Density-matrix conditions for tropone in the Hubbard model

The molecule is C₇H₆O, with the SMILES O=C1C=CC=CC=C1. Its eight heavy atoms, numbered in that order, have one π orbital each, and the eight bonds are 1–2–…–8 and 2–8. The Hamiltonian is H = −t Σ hᵢⱼ + Σ εᵢnᵢ + U Σ nᵢ↑nᵢ↓, where hᵢⱼ = Σσ (c†ᵢσ cⱼσ + h.c.) hops along a bond. Here t = 1 and U = 3, so energies are in units of t. The site energy εᵢ is −1 on oxygen 1, and 0 elsewhere.

We bound E₀, the lowest energy of this finite lattice model with eight π electrons and any spin, by minimizing ⟨H⟩ under conditions that every two-electron density matrix obeys. The dual solutions are verified in interval arithmetic.

Bounds are rounded outwards (lower ones down, upper ones up). Gaps, gains and their percentages come from the printed numbers.

The Hückel levels are −2.199, −1.618, −1.247, −0.714, 0.445, 0.618, 1.802 and 1.912, so eight free electrons close a shell below a gap of 1.159. The best determinant found, which breaks spin symmetry with |n↑ − n↓| up to 0.64, gives E₀ ≤ −5.507 and a Lanczos vector of spin 0 over 4900 determinants gives E₀ ≤ −6.521, a correlation energy of 1.014.

Averaged over spin rotations and the symmetry (3↔8, 4↔7, 5↔6), the one- and two-electron density matrices have 583 distinct entries, which fix ⟨H⟩ and are tied by ⟨Σnᵢ⟩ = 8 and ⟨c†c(Σnᵢ − 8)⟩ = 0. Condition D asks for ⟨A†A⟩ ≥ 0 for every combination A of products cc, which gives blocks of 36 singlet and 28 triplet pairs. Alone, it lets all 28 electron pairs take the ground state of two electrons with the one-body terms divided by 7. That energy is at least −0.5720 for a singlet and −0.5453 for a triplet, so E₀ ≥ 28×(−0.5720) = −16.0160. This puts 6.60 electrons in one orbital.

Q does the same for c†c†, and G for c†c less a constant, with 64 charge and 64 spin operators. T1 and T2 ask for ⟨A†A + AA†⟩ ≥ 0 with A made of ccc or of c†cc, in which three-electron terms cancel; T2 has 512 spin-½ and 224 spin-3/2 operators. Symmetry splits the blocks further.

conditions | largest block | seconds | E₀ ≥ | gap/correlation energy
DQ | 21 | 0.4 | −8.036 | 149%
DG | 34 | 1.1 | −6.875 | 35%
DQG | 34 | 1.2 | −6.771 | 25%
DQG + T1 | 85 | 3.9 | −6.611 | 8.9%
DQG + T2 terms within a bond | 34 | 1.3 | −6.771 | 25%
DQG + T2 terms on any two atoms | 92 | 2.3 | −6.673 | 15%
DQG + T1 + T2 | 260 | 34 | −6.566 | 4.4%

The optima found violate the missing conditions by these lowest eigenvalues, for A with a unit vector of coefficients over distinct products of spin orbitals.

optimum | Q (singlet, triplet) | G (charge, spin) | T1 (spin ½, 3/2) | T2 (spin ½, 3/2)
D | −2.8, −2.8 | −7.2, −20 | −2.9, −2.9 | −20, −20
DQ | imposed | −0.42, −0.42 | −0.12, −0.059 | −0.52, −0.44
DG | −0.081, −0.014 | imposed | −0.087, −0.032 | −0.12, −0.049
DQG | imposed | imposed | −0.032, −0.017 | −0.040, −0.028
DQG + T1 | imposed | imposed | imposed | −0.0093, −0.0087

A most violated T2 operator at the DQG optimum has 3%, 42% and 55% of its weight on one, two and three atoms. Of the 0.205 that T1 and T2 gain together, T1 alone brings 78% and T2 within bonds 0%. Taking one block out of DQG lowers its unrounded bound by 0.205 for G's spin block, 0.093 for G's charge block, 0.089 for Q's singlets and 0.053 for D's singlets, and by under 0.001 for D's triplets or Q's triplets. Some of the uncertified optimal moments compare with the symmetry-averaged trial state's as follows.

moment | DQ | DQG | all five | trial state
⟨n₁⟩ | 1.171 | 1.203 | 1.210 | 1.216
⟨n₂⟩ | 0.977 | 0.956 | 0.942 | 0.937
⟨n₃⟩ | 0.973 | 0.972 | 0.970 | 0.969
⟨n₄⟩ | 0.976 | 0.974 | 0.976 | 0.976
⟨n₅⟩ | 0.977 | 0.975 | 0.978 | 0.978
⟨n₁↑n₁↓⟩ | 0.188 | 0.236 | 0.251 | 0.260
⟨n₂↑n₂↓⟩ | 0.067 | 0.124 | 0.129 | 0.131
⟨n₃↑n₃↓⟩ | 0.065 | 0.102 | 0.115 | 0.119
⟨n₄↑n₄↓⟩ | 0.066 | 0.112 | 0.123 | 0.126
⟨n₅↑n₅↓⟩ | 0.067 | 0.108 | 0.122 | 0.126
⟨h₁₂⟩ | 1.444 | 1.287 | 1.361 | 1.411
⟨h₂₃⟩ | 0.711 | 0.830 | 0.779 | 0.748
⟨h₃₄⟩ | 1.441 | 1.245 | 1.327 | 1.375
⟨h₄₅⟩ | 0.830 | 0.971 | 0.898 | 0.855
⟨h₅₆⟩ | 1.404 | 1.200 | 1.286 | 1.339
⟨S₁·S₂⟩ | −0.827 | −0.352 | −0.369 | −0.386
⟨S₂·S₃⟩ | −0.210 | −0.163 | −0.124 | −0.102
⟨S₃·S₄⟩ | −0.821 | −0.364 | −0.389 | −0.407
⟨S₄·S₅⟩ | −0.290 | −0.237 | −0.183 | −0.154
natural occupation 3 | 1.882 | 1.839 | 1.844 | 1.849
natural occupation 4 | 1.880 | 1.626 | 1.698 | 1.756
natural occupation 5 | 0.119 | 0.347 | 0.282 | 0.236
natural occupation 6 | 0.118 | 0.210 | 0.201 | 0.183

As the electron number N varies, the first three rungs give these lower bounds.

N | best determinant | trial spin | E₀ ≤ | DQ | DG | DQG | last gap/correlation energy
6 | −6.839 | 0 | −7.717 | −8.752 | −7.944 | −7.884 | 19%
7 | −6.616 | 1/2 | −7.470 | −8.827 | −7.809 | −7.736 | 31%
8 | −5.507 | 0 | −6.521 | −8.036 | −6.875 | −6.771 | 25%
9 | −3.621 | 1/2 | −4.496 | −5.896 | −5.155 | −4.837 | 39%
10 | −1.422 | 1 | −2.038 | −3.154 | −2.895 | −2.352 | 51%